Certifying the spin gap of an 11-site piece of the triangular lattice in the extended Hubbard model

The sites, with one orbital each, lie on a triangular grid:

   1
 2   3   4   5   6
       7       8
         9  10  11

The 15 nearest-neighbour bonds are 1–2–3–4–5–6, 9–10–11, 1–3, 3–7, 4–7, 5–8, 6–8, 7–9, 8–10 and 8–11. The Hamiltonian is H = −t Σ hᵢⱼ + U Σ nᵢ↑nᵢ↓ + V Σ (nᵢ − 1)(nⱼ − 1), where hᵢⱼ = Σσ (c†ᵢσ cⱼσ + h.c.) hops along a bond. Here t = −1, U = 6 and V = 3 on the bonds, so energies are in units of |t|.

For 12 electrons in this finite lattice model, E(S) is the lowest energy with total spin S. Which spin lies lowest, and by how much?

Bounds are rounded outwards (lower ones down, upper ones up). Gaps and ratios come from the rounded numbers.

The one-electron levels are −2, −1.786, −1.414, −1.223, −1, −0.648, 0.081, 1.233, 1.414, 2.446 and 2.895, so 12 free electrons close a shell below a gap of 0.729. Site by site, the frontier orbitals are (0.13, 0.13, −0.22, 0.32, 0.46, −0.44, −0.44, −0.17, 0.19, 0.32, −0.22) at −0.648 and (0.17, 0.17, −0.15, −0.39, 0.07, 0.44, 0.05, −0.04, 0.55, −0.003, −0.51) at 0.081. The table has the first four of the six possible spins.

S | multiplets | free electrons | E(S) ≤ (Lanczos vector)
0 | 60,984 | −16.14 | −5.027
1 | 98,010 | −15.41 | −4.721
2 | 45,375 | −13.18 | −3.365
3 | 8,470 | −10.54 | −1.588

The trial states suggest Δ = E(1) − E(0) ≈ 0.306, but a positive lower bound on Δ needs a lower bound on E(1) above −5.027. We minimize ⟨H⟩ over moments for which ⟨A†B⟩ is a positive semidefinite matrix, and verify the dual solution in interval arithmetic. The sector enters as ⟨A†Z⟩ = 0 for Z = Σnᵢ − 12 and the total Sᶻ − S and S⁺, which annihilate a multiplet's top state. Moments are averaged over the symmetry (1↔2). Rung 0 draws A and B from 1, cᵢσ, nᵢ, nᵢ↑nᵢ↓, cᵢ↑cᵢ↓ and the spins Sᵢ, and each later rung adds a family, all together with adjoints, spin-rotated images and i ↔ j.

rung | added | moments | seconds | E(0) ≥ | E(1) ≥ | Δ ≥ | Δ ≤
0 | – | 341 and 625 | 0.6 | −11.740 | −11.256 | −6.229 | 7.019
1 | nᵢ↓cᵢ↑ on the 11 sites | 478 and 899 | 1.3 | −10.189 | −9.648 | −4.621 | 5.468
2 | c†ᵢσ cⱼσ′ and cᵢσ cⱼσ′ on the 15 bonds | 1339 and 3209 | 22 | −6.580 | −6.018 | −0.991 | 1.859
3 | c†ⱼ↓cᵢ↑cᵢ↓ on the 15 bonds | 1977 and 4485 | 37 | −6.532 | −6.000 | −0.973 | 1.811

No rung proves Δ > 0: the last leaves 1.279 between the bounds on E(1), which is 4.2 times the expected gap. The differences of each rung's two lower bounds, 0.541, 0.562 and 0.532 from rung 1 on, are only estimates. At rung 1, a rotation-invariant mixture with only ⟨S²⟩ ≥ 2 has 478 moments and gives E(1) ≥ −10.189, a loss of 0.541. Keeping Sᶻ = 1 but dropping the condition on S⁺ gives −9.648, with no loss at these digits.

Some uncertified moments at rung 3, beside the symmetry-averaged trial states', are:

moment | S = 0, optimum | S = 0, trial | S = 1, optimum | S = 1, trial
⟨Sᶻ₁⟩ | 0.000 | 0.000 | 0.079 | 0.028
⟨Sᶻ₃⟩ | 0.000 | 0.000 | 0.052 | 0.112
⟨Sᶻ₄⟩ | 0.000 | 0.000 | 0.104 | 0.097
⟨Sᶻ₅⟩ | 0.000 | 0.000 | 0.074 | 0.111
⟨Sᶻ₆⟩ | 0.000 | 0.000 | 0.188 | 0.258
⟨Sᶻ₇⟩ | 0.000 | 0.000 | 0.056 | 0.011
⟨Sᶻ₈⟩ | 0.000 | 0.000 | 0.001 | −0.033
⟨Sᶻ₉⟩ | 0.000 | 0.000 | 0.137 | 0.163
⟨h₁₂⟩ | −1.381 | −1.484 | −1.155 | −1.484
⟨h₁₃⟩ | −0.802 | −0.740 | −0.832 | −0.715
⟨h₃₄⟩ | −0.942 | −1.187 | −0.782 | −0.689
⟨h₃₇⟩ | −0.831 | −0.663 | −0.851 | −1.057
⟨h₄₅⟩ | −1.018 | −0.737 | −1.049 | −1.151
⟨h₄₇⟩ | −0.850 | −0.776 | −0.880 | −0.809
⟨h₅₆⟩ | −1.044 | −1.226 | −0.861 | −0.655
⟨h₅₈⟩ | −0.738 | −0.876 | −0.782 | −0.802
electrons per orbital at −1.223 | 1.882 | 1.862 | 1.826 | 1.819
electrons per orbital at −1.000 | 1.834 | 1.888 | 1.693 | 1.884
electrons per orbital at −0.648 | 1.523 | 1.814 | 1.271 | 1.097
electrons per orbital at 0.081 | 0.557 | 0.346 | 0.935 | 1.012

For other values of V the first rungs give these lower bounds on Δ.

V | E(0) ≤ | E(1) ≤ | difference | rung 1 | rung 2
0 | −1.623 | −1.462 | 0.161 | −1.408 | −0.909
0.75 | −2.164 | −1.984 | 0.180 | −2.076 | −0.955
1.5 | −2.850 | −2.643 | 0.207 | −2.806 | −1.013
6 | −18.292 | −18.190 | 0.102 | −7.576 | −3.362